He₆¹¹⁺ as a stretched octahedron: a two-sided bound from Temple's inequality, with the next level bounded by Sturmians

An electron moves around these fixed nuclei, with positions (x, y, z) in bohr:
  1: charge 2 at (0.85, 0, 0)
  2: charge 2 at (0, 0.85, 0)
  3: charge 2 at (−0.85, 0, 0)
  4: charge 2 at (0, −0.85, 0)
  5: charge 2 at (0, 0, 1.32)
  6: charge 2 at (0, 0, −1.32)
E is the ground-state energy. In atomic units, without the constant repulsion between the nuclei, H = −∇²/2 + V, where V is the sum over the nuclei of −(charge)/(distance from the nucleus). Write Δ for ∇².
A variational calculation with many Gaussians gives E ≈ −10.356 (computed). It guides the search, but the proof does not rely on it. The task is to bound E from both sides, without a basis set. Proved bounds are rounded outwards at each step, and the window comes from the printed bounds.

Let E₁ be the next level among states that are even in x, y and z, as the lowest one is. On these states (H − E)(H − E₁) ≥ 0, as no level lies between. For a trial state with mean ⟨H⟩ < E₁ and variance σ² = ⟨H²⟩ − ⟨H⟩², that gives
  ⟨H⟩ − σ²/(E₁ − ⟨H⟩) ≤ E ≤ ⟨H⟩ (Temple's inequality).
E₁ may be replaced by a proved lower bound that is still above ⟨H⟩, but not by a variational estimate, which is too high. So first bound E₁ from below.

Let T = (k² − ∇²)/2. By the Birman–Schwinger principle, H has as many levels below −k²/2 as −kT⁻¹V has eigenvalues above k. For one nucleus of charge Z, that operator's eigenvalues are Z/n, and its eigenfunctions are the Sturmians of shell n, which are hydrogen-like orbitals that all have the exponent k. Keep the shells n ≤ N on each nucleus, and raise its other eigenvalues to Z/(N + 1). In the inner product ⟨f|T|g⟩, that gives
  −kT⁻¹V ≤ C + F,
where the number C is the sum of Z/(N + 1) over the nuclei, and F is the sum of Z(1/n − 1/(N + 1)) times the projection on each shell that is kept. F has finite rank, so its eigenvalues are those of a small matrix of the Sturmians' overlaps. These are polynomials times exponentials, such as (1 + kR) exp(−kR) for two 1s Sturmians a distance R apart. If C plus F's second largest eigenvalue on these states is at most k, then E₁ ≥ −k²/2. Each step tries one more shell on each group of nuclei, up to N = 3, and keeps the best if it gains enough. Here are the smallest such k, rounded up, as shells are added, where N is listed for the groups of nuclei {1, 2, 3, 4} and {5, 6}:
  N | size of the matrix | C | k | F's two largest eigenvalues | −k²/2, rounded down
  1, 1 | 3 | 6.000 | 7 | 1.004, 1.000 | −24.500
  2, 1 | 7 | 4.667 | 5.99 | 1.353, 1.319 | −17.941 (kept)
  1, 2 | 5 | 5.333 | 6.35 | 1.333, 1.009 | −20.162
  3, 1 | 15 | 4.000 | 5.49 | 1.570, 1.486 | −15.071
  2, 2 | 9 | 4.000 | 5.34 | 1.378, 1.332 | −14.258 (kept)
  3, 2 | 17 | 3.333 | 4.81 | 1.684, 1.476 | −11.569 (kept)
  2, 3 | 13 | 3.667 | 5.07 | 1.504, 1.402 | −12.853
  3, 3 | 21 | 3.000 | 4.51 | 1.836, 1.503 | −10.171 (kept)
At k = 4.51, the condition was verified in interval arithmetic, which proves E₁ ≥ −10.171.

Terms that are alike share a coefficient, and are written as sums:
  Σ is over all the nuclei
  Σ_A is over nuclei 1, 2, 3 and 4
  Σ_B is over nuclei 5 and 6
  Σ_K is over the pairs (1, 2), (1, 4), (2, 3) and (3, 4), 1.2 apart
  Σ_L is over the pairs (1, 5), (1, 6), (2, 5), (2, 6), (3, 5), (3, 6), (4, 5) and (4, 6), 1.6 apart
  Σ_M is over the pairs (1, 3) and (2, 4), 1.7 apart
  Σ_T is over the triples (1, 2, 3), (1, 4, 3), (2, 1, 4) and (2, 3, 4)
  Σ_U is over the triples (1, 2, 5), (1, 2, 6), (1, 4, 5), (1, 4, 6), (2, 3, 5), (2, 3, 6), (3, 4, 5) and (3, 4, 6)
Inside a sum, a, b and d are the electron's distances from the first, second and third nucleus. So |∇a| = 1 and Δa = 2/a, and c = ∇a·∇b is the cosine of the angle between the directions to the two nuclei. Also r² = x² + y² + z².

Now take ψ = P, with P a combination of Slater-like functions, so that Hψ = VP − ΔP/2. The variance is the mean square of Hψ/ψ − ⟨H⟩, the deviation of the local energy. The tables of regions show where that is large, but do not steer the search. Each round scans a fixed list of functions, with exponents and constants sized from the variational calculation, skipping any that are nearly combinations of those in use. Of the candidates that do not raise ⟨H⟩ too far, it keeps the one that gives the least σ². The others shown are sampled afterwards, favouring a low σ² or ⟨H⟩ but leaving out near-ties with the one kept. These rounds are only computed, and the last state is then treated rigorously.

Using the computed E, draw an exponent at random near 0.9√(−2E), and round it. Start with equal orbitals on all the nuclei, P = Σ(exp(−4.3a)).
Then ⟨H⟩ ≈ −7.41 and σ² ≈ 88. As ⟨H⟩ is above −10.171, this gives no lower bound yet.

Round 1. The variance comes from these regions:
  region | probability | share of σ² | mean deviation there
  within 0.5 of nucleus 1, 2, 3 or 4 | 51% | 59% | 1
  within 0.5 of nucleus 5 or 6 | 23% | 31% | 3
  in between | 25% | 10% | −6
  over 1 from every nucleus | 1% | under 0.5% | −5
Some of the candidates have these Laplacians:
  f = Σ_M((a + b)² exp(−2.15a − 2.15b)), Δf = Σ_M((4(a + b)/a − 4.3(a + b)²/a + 4(a + b)/b − 4.3(a + b)²/b + 4(1 + c) − 17.2(1 + c)(a + b) + 9.245(1 + c)(a + b)²) exp(−2.15a − 2.15b)).
  f = exp(−4.3√(1 + r²)), Δf = (18.49r²/(1 + r²) + 4.3r²/((1 + r²)√(1 + r²)) − 12.9/√(1 + r²)) exp(−4.3√(1 + r²)).
With the coefficients that minimize σ² for each of the 90 candidates, the results include:
  function | its coefficient | ⟨H⟩ | σ²
  Σ_M((a + b)² exp(−2.15a − 2.15b)) | 16 | −10.314 | 0.590
  Σ_T((a + b + d) exp(−1.5a − 1.5b − 1.5d)) | 16 | −10.292 | 0.614
  exp(−4.3√(1 + r²)) | 240 | −9.972 | 3.41
  Σ_U((a + b + d) exp(−1.5a − 1.5b − 1.5d)) | 11 | −10.262 | 0.490
Keep Σ_U((a + b + d) exp(−1.5a − 1.5b − 1.5d)). Rounded, P = Σ(exp(−4.3a)) + 10 Σ_U((a + b + d) exp(−1.5a − 1.5b − 1.5d)).
Then ⟨H⟩ ≈ −10.264 and σ² ≈ 0.50. Temple's correction is about 0.50/0.093 ≈ 5.4.

Round 2. The variance comes from these regions:
  region | probability | share of σ² | mean deviation there
  within 0.5 of nucleus 1, 2, 3 or 4 | 29% | 31% | −0.7
  within 0.5 of nucleus 5 or 6 | 6% | 31% | 1.0
  in between | 63% | 37% | 0.2
  over 1 from every nucleus | 2% | 1% | 0.37
Some of the candidates have these Laplacians:
  f = exp(−4.3√(0.5 + r²)), Δf = (18.49r²/(0.5 + r²) + 4.3r²/((0.5 + r²)√(0.5 + r²)) − 12.9/√(0.5 + r²)) exp(−4.3√(0.5 + r²)).
  f = Σ_M(exp(−0.86a − 3.44b) + exp(−3.44a − 0.86b)), Δf = Σ_M((−1.72/a − 6.88/b + 0.7396(17 + 8c)) exp(−0.86a − 3.44b) + (−6.88/a − 1.72/b + 0.7396(17 + 8c)) exp(−3.44a − 0.86b)).
  f = Σ_L(exp(−4.3a)/(2 + b)), Δf = Σ_L((−8.6/(a(2 + b)) + 18.49/(2 + b) − 2/(b(2 + b)²) + 8.6c/(2 + b)² + 2/(2 + b)³) exp(−4.3a)).
  f = Σ_M((a + b) exp(−2.15a − 2.15b)), Δf = Σ_M((2/a − 4.3(a + b)/a + 2/b − 4.3(a + b)/b − 8.6(1 + c) + 9.245(1 + c)(a + b)) exp(−2.15a − 2.15b)).
  f = Σ_B(exp(−4.3a)), Δf = Σ_B((18.49 − 8.6/a) exp(−4.3a)).
With the coefficients that minimize σ² for each of the 89 candidates, the results include:
  function | its coefficient | ⟨H⟩ | σ²
  Σ_M(exp(−4.3b)/(2 + a) + exp(−4.3a)/(2 + b)) | 4.4 | −10.285 | 0.376
  exp(−4.3√(0.5 + r²)) | 7.2 | −10.270 | 0.464
  Σ_M(exp(−0.86a − 3.44b) + exp(−3.44a − 0.86b)) | 14 | −10.320 | 0.230
  Σ_L(exp(−4.3a)/(2 + b)) | 2.0 | −10.284 | 0.383
  Σ_M((a + b) exp(−2.15a − 2.15b)) | 21 | −10.323 | 0.281
  Σ_B(exp(−4.3a)) | −0.53 | −10.284 | 0.383
Keep Σ_M(exp(−0.86a − 3.44b) + exp(−3.44a − 0.86b)). Rounded, P = Σ(exp(−4.3a)) + 25 Σ_U((a + b + d) exp(−1.5a − 1.5b − 1.5d)) + 14 Σ_M(exp(−0.86a − 3.44b) + exp(−3.44a − 0.86b)).
Then ⟨H⟩ ≈ −10.321 and σ² ≈ 0.23. Temple's correction is about 0.23/0.15 ≈ 1.5.

Round 3. The variance comes from these regions:
  region | probability | share of σ² | mean deviation there
  within 0.5 of nucleus 1, 2, 3 or 4 | 32% | 37% | −0.3
  within 0.5 of nucleus 5 or 6 | 4% | 9% | 0.3
  in between | 62% | 52% | 0.12
  over 1 from every nucleus | 2% | 2% | 0.29
Some of the candidates have these Laplacians:
  f = Σ_K(ab exp(−3a − 3b)), Δf = Σ_K((2a/b + 2b/a − 6a(2 + c) − 6b(2 + c) + 2c + 18ab(1 + c)) exp(−3a − 3b)).
  f = Σ_B(a exp(−15a)), Δf = Σ_B((2/a − 60 + 225a) exp(−15a)).
  f = Σ_L(a exp(−4.3b)), Δf = Σ_L((2/a − 8.6a/b + 18.49a − 8.6c) exp(−4.3b)).
  f = Σ_A(a exp(−4.3a)), Δf = Σ_A((2/a − 17.2 + 18.49a) exp(−4.3a)).
With the coefficients that minimize σ² for each of the 88 candidates, the results include:
  function | its coefficient | ⟨H⟩ | σ²
  Σ_K(ab exp(−3a − 3b)) | 79 | −10.3523 | 0.0363
  Σ_B(a exp(−15a)) | no gain (meaning under about 1%)
  Σ_L(a exp(−4.3b)) | −0.34 | −10.3321 | 0.167
  Σ_T(exp(−1.5a − 1.5b − 1.5d)) | 19 | −10.3324 | 0.150
  Σ_A(a exp(−4.3a)) | 4.2 | −10.3451 | 0.0926
  Σ_T(abd exp(−1.5a − 1.5b − 1.5d)) | 12 | −10.3254 | 0.219
Keep Σ_K(ab exp(−3a − 3b)). Rounded, P = Σ(exp(−4.3a)) + 15 Σ_U((a + b + d) exp(−1.5a − 1.5b − 1.5d)) + 19.4 Σ_M(exp(−0.86a − 3.44b) + exp(−3.44a − 0.86b)) + 80 Σ_K(ab exp(−3a − 3b)).
Then ⟨H⟩ ≈ −10.352 and σ² ≈ 0.037. Temple's correction is about 0.037/0.18 ≈ 0.21.

Round 4. The variance comes from these regions:
  region | probability | share of σ² | mean deviation there
  within 0.5 of nucleus 1, 2, 3 or 4 | 36% | 30% | within ±0.005
  within 0.5 of nucleus 5 or 6 | 3% | 7% | −0.11
  in between | 60% | 59% | 0.01
  over 1 from every nucleus | 1% | 4% | −0.15
Some of the candidates have these Laplacians:
  f = Σ_K(exp(−4.3a − 2.15b) + exp(−2.15a − 4.3b)), Δf = Σ_K((−8.6/a − 4.3/b + 4.6225(5 + 4c)) exp(−4.3a − 2.15b) + (−4.3/a − 8.6/b + 4.6225(5 + 4c)) exp(−2.15a − 4.3b)).
  f = Σ_L(exp(−4.3a − 2.15b)), Δf = Σ_L((−8.6/a − 4.3/b + 4.6225(5 + 4c)) exp(−4.3a − 2.15b)).
  f = Σ_M((a² − b²) exp(−15a) + (b² − a²) exp(−15b)), Δf = Σ_M((−90a + 30b²/a + 225a² − 225b² + 60bc) exp(−15a) + (30a²/b − 90b − 225a² + 60ac + 225b²) exp(−15b)).
With the coefficients that minimize σ² for each of the 87 candidates, the results include:
  function | its coefficient | ⟨H⟩ | σ²
  Σ_K(exp(−4.3a − 2.15b) + exp(−2.15a − 4.3b)) | −6.8 | −10.3536 | 0.0230
  Σ_L(exp(−4.3a − 2.15b)) | −19 | −10.3534 | 0.0261
  Σ_T((a + b + d) exp(−1.5a − 1.5b − 1.5d)) | 1.3 | −10.3522 | 0.0359
  Σ_T(abd exp(−1.5a − 1.5b − 1.5d)) | 8.1 | −10.3531 | 0.0299
  Σ_M((a² − b²) exp(−15a) + (b² − a²) exp(−15b)) | no gain
Keep Σ_K(exp(−4.3a − 2.15b) + exp(−2.15a − 4.3b)). Rounded, P = Σ(exp(−4.3a)) + 15 Σ_U((a + b + d) exp(−1.5a − 1.5b − 1.5d)) + 25.5 Σ_M(exp(−0.86a − 3.44b) + exp(−3.44a − 0.86b)) + 75 Σ_K(ab exp(−3a − 3b)) − 7 Σ_K(exp(−4.3a − 2.15b) + exp(−2.15a − 4.3b)).
Then ⟨H⟩ ≈ −10.354 and σ² ≈ 0.024. Temple's correction is about 0.024/0.18 ≈ 0.13.

Round 5. The variance comes from these regions:
  region | probability | share of σ² | mean deviation there
  within 0.5 of nucleus 1, 2, 3 or 4 | 36% | 30% | 0.01
  within 0.5 of nucleus 5 or 6 | 2% | 12% | −0.18
  in between | 60% | 53% | within ±0.005
  over 1 from every nucleus | 2% | 5% | −0.16
Some of the candidates have these Laplacians:
  f = Σ_M(exp(−2.15a − 2.15b)/(a + b)), Δf = Σ_M((−4.3/(a(a + b)) − 4.3/(b(a + b)) + 9.245(1 + c)/(a + b) − 2/(a(a + b)²) − 2/(b(a + b)²) + 8.6(1 + c)/(a + b)² + 4(1 + c)/(a + b)³) exp(−2.15a − 2.15b)).
  f = Σ_A(a² exp(−4.3a)), Δf = Σ_A((6 − 25.8a + 18.49a²) exp(−4.3a)).
With the coefficients that minimize σ² for each of the 86 candidates, the results include:
  function | its coefficient | ⟨H⟩ | σ²
  Σ_M(exp(−2.15a − 2.15b)/(a + b)) | 5.6 | −10.3536 | 0.0222
  exp(−4.3√(1 + r²)) | 22 | −10.3534 | 0.0211
  Σ_A(a² exp(−4.3a)) | 2.0 | −10.3542 | 0.0192
  Σ_B(a exp(−15a)) | 0.53 | −10.3537 | 0.0224
  Σ_M((a + b)² exp(−2.15a − 2.15b)) | 4.8 | −10.3538 | 0.0205
  Σ_L(exp(−4.3a − 2.15b)) | −18 | −10.3545 | 0.0147
Keep Σ_L(exp(−4.3a − 2.15b)). Rounded, P = Σ(exp(−4.3a)) + 15 Σ_U((a + b + d) exp(−1.5a − 1.5b − 1.5d)) + 28.5 Σ_M(exp(−0.86a − 3.44b) + exp(−3.44a − 0.86b)) + 50 Σ_K(ab exp(−3a − 3b)) − 6.1 Σ_K(exp(−4.3a − 2.15b) + exp(−2.15a − 4.3b)) − 18 Σ_L(exp(−4.3a − 2.15b)).
Then ⟨H⟩ ≈ −10.355 and σ² ≈ 0.015. Temple's correction is about 0.015/0.18 ≈ 0.083.

Round 6. The variance comes from these regions:
  region | probability | share of σ² | mean deviation there
  within 0.5 of nucleus 1, 2, 3 or 4 | 37% | 26% | 0.02
  within 0.5 of nucleus 5 or 6 | 2% | 15% | −0.14
  in between | 60% | 52% | within ±0.005
  over 1 from every nucleus | 1% | 7% | −0.06
Some of the candidates have these Laplacians:
  f = Σ_M(exp(−3a − 3b)), Δf = Σ_M((−6/a − 6/b + 18 + 18c) exp(−3a − 3b)).
  f = Σ_B(a exp(−6a)), Δf = Σ_B((2/a − 24 + 36a) exp(−6a)).
  f = Σ_M((a − b)² exp(−2.15a − 2.15b)), Δf = Σ_M((4(a − b)/a − 4.3(a − b)²/a − 4(a − b)/b − 4.3(a − b)²/b + 4(1 − c) + 9.245(1 + c)(a − b)²) exp(−2.15a − 2.15b)).
  f = Σ_M(ab exp(−3a − 3b)), Δf = Σ_M((2a/b + 2b/a − 6a(2 + c) − 6b(2 + c) + 2c + 18ab(1 + c)) exp(−3a − 3b)).
  f = Σ_K((a − b)² exp(−2.15a − 2.15b)), Δf = Σ_K((4(a − b)/a − 4.3(a − b)²/a − 4(a − b)/b − 4.3(a − b)²/b + 4(1 − c) + 9.245(1 + c)(a − b)²) exp(−2.15a − 2.15b)).
With the coefficients that minimize σ² for each of the 85 candidates, the results include:
  function | its coefficient | ⟨H⟩ | σ²
  Σ_A(a² exp(−4.3a)) | 1.9 | −10.3549 | 0.0110
  Σ_M(exp(−3a − 3b)) | no gain
  Σ_B(a exp(−6a)) | 0.71 | −10.3546 | 0.0123
  Σ_M((a − b)² exp(−2.15a − 2.15b)) | no gain
  Σ_M(ab exp(−3a − 3b)) | no gain
  Σ_K((a − b)² exp(−2.15a − 2.15b)) | no gain
Keep Σ_A(a² exp(−4.3a)). Rounded, P = Σ(exp(−4.3a)) + 15 Σ_U((a + b + d) exp(−1.5a − 1.5b − 1.5d)) + 30 Σ_M(exp(−0.86a − 3.44b) + exp(−3.44a − 0.86b)) + 50 Σ_K(ab exp(−3a − 3b)) − 6.6 Σ_K(exp(−4.3a − 2.15b) + exp(−2.15a − 4.3b)) − 18 Σ_L(exp(−4.3a − 2.15b)) + 2 Σ_A(a² exp(−4.3a)).
Then ⟨H⟩ ≈ −10.355 and σ² ≈ 0.011. Temple's correction is about 0.011/0.18 ≈ 0.061.
One more round still finds a gain, but only six rounds were planned, so stop here.

For the last state kept, integration with interval arithmetic on boxes, with separate bounds at the nuclei and far away, gives −10.3561 ≤ ⟨H⟩ ≤ −10.3536 and σ² ≤ 0.0113. Temple's correction is at most 0.0113/0.182 ≤ 0.0621, which proves −10.4182 ≤ E ≤ −10.3536, a window of 0.065.